The one-dimensional soft-Coulomb model of H₅⁺

Four electrons on a continuous line repel by w(r) = 1/√(r² + 1), in atomic units. Fixed nuclei of charges 1, 1, 1, 1 and 1 at x = −5.75, −1.75, 0.25, 3.25 and 5.75 attract each with v(x) = −1/√((x + 5.75)² + 1) − 1/√((x + 1.75)² + 1) − 1/√((x − 0.25)² + 1) − 1/√((x − 3.25)² + 1) − 1/√((x − 5.75)² + 1). E is the lowest singlet. Nuclear repulsion is not included.

Bounds, including those on v and orbital energies, are rounded outwards (lower ones down, upper ones up). Gaps come from the printed numbers.

Cutting the line at ±14 with Neumann conditions can only lower E, and v ≥ −0.400 outside. With one, two, three or four electrons out there, their repulsion dropped and the rest bounded as below, the energy is at least −4.472 − 0.400 = −4.872, −3.398 − 2 × 0.400 = −4.198, −1.907 − 3 × 0.400 = −3.107 or −4 × 0.400 = −1.600. So a lower bound for |x| < 14 holds on the whole line, up to −4.872.

At the nuclei, v(−5.75) = −1 − 1/√17 − 1/√37 − 1/√82 − 1/√133.25 = −1.604, v(−1.75) = −1/√17 − 1 − 1/√5 − 1/√26 − 1/√57.25 = −2.018, v(0.25) = −1/√37 − 1/√5 − 1 − 1/√10 − 1/√31.25 = −2.107, v(3.25) = −1/√82 − 1/√26 − 1/√10 − 1 − 1/√7.25 = −1.994 and v(5.75) = −1/√133.25 − 1/√57.25 − 1/√31.25 − 1/√7.25 − 1 = −1.769. Inside the cuts, orbitals 1 to 5 have energies of at least −1.907, −1.729, −1.509, −1.346, −1.237. Dropping w gives E ≥ −2 × 1.907 − 2 × 1.729 = −7.272.

A preliminary trial state gives E ≤ −5.24. Bazley's inequality w ≥ P[P(w + c)⁻¹P]⁻¹P − c holds for any projection P and shift c > 0. If P keeps the orbital products with energy under the cutoff −5.24 + 6c, all others stay at or above −5.24, and a finite matrix gives the bound. Projected singly, the pairs in the orbitals (1,1,2,2), even or odd under exchange, would trade means for harmonic means:
pair | number | ⟨w⟩ | 1/⟨1/(w + 0.05)⟩ − 0.05
(1,1) even | 1 | 0.602 | 0.491
(1,2) odd | 3 | 0.384 − 0.101 ≈ 0.283 | 0.248
(1,2) even | 1 | 0.384 + 0.101 ≈ 0.485 | 0.362
(2,2) even | 1 | 0.513 | 0.357
First order is about −7.272 + 0.602 + 3 × 0.283 + 0.485 + 0.513 ≈ −4.823. The cutoff −4.94 keeps 333 singlets and gives −5.265. The best trial state's main configurations in the first eight orbitals have these uncertified weights.
orbitals | energy | in that matrix's lowest state | in the best trial state
(1,1,2,4) | −2 × 1.907 − 1.729 − 1.346 = −6.889 | 0.3444 | 0.3391
(1,1,2,2) | −2 × 1.907 − 2 × 1.729 = −7.272 | 0.1030 | 0.1004
(1,1,2,5) | −2 × 1.907 − 1.729 − 1.237 = −6.780 | 0.0872 | 0.0858
(1,1,3,5) | −2 × 1.907 − 1.509 − 1.237 = −6.560 | 0.0577 | 0.0575
(1,2,2,4) | −1.907 − 2 × 1.729 − 1.346 = −6.711 | 0.0519 | 0.0534
(1,2,2,3) | −1.907 − 2 × 1.729 − 1.509 = −6.874 | 0.0500 | 0.0502
(1,1,4,4) | −2 × 1.907 − 2 × 1.346 = −6.506 | 0.0484 | 0.0487
all others | – | 0.2574 | 0.2649

Rayleigh–Ritz with walls at ±14 gives upper bounds, and gaps are relative to w's effect, 2.01.
c | cutoff | Neumann states | lower | upper | gap | time
0.05 | −4.94 | 333 | −5.2646 | −5.2596 | 0.25% | 0.43 s
0.2 | −4.04 | 1098 | −5.2622 | −5.2605 | 0.085% | 1.8 s
So −5.2622 ≤ E ≤ −5.2605. Removing electrons in turn (the least spin is lowest, by Lieb–Mattis) leaves H₅²⁺ in [−4.47056, −4.47004], costing 0.78994 to 0.79216, then H₅³⁺ in [−3.39793, −3.39792], costing 1.07211 to 1.07264, then H₅⁴⁺ in [−1.90661, −1.90660], costing 1.49131 to 1.49133.

Moving the five nuclei gives:
spacings | nuclear repulsion | that plus E
3, 1, 2, 1.5 | 3.3722 | [−3.0283, −3.0245]
3.5, 1.5, 2.5, 2 | 2.7049 | [−3.0564, −3.0528]
4, 2, 3, 2.5 | 2.24599 | [−3.0163, −3.0145]
4.5, 2.5, 3.5, 3 | 1.9163 | [−2.9561, −2.9529]
5.5, 3.5, 4.5, 4 | 1.4783 | [−2.8385, −2.8374]
So along this path the total has a local minimum between (3, 1, 2, 1.5) and (4, 2, 3, 2.5).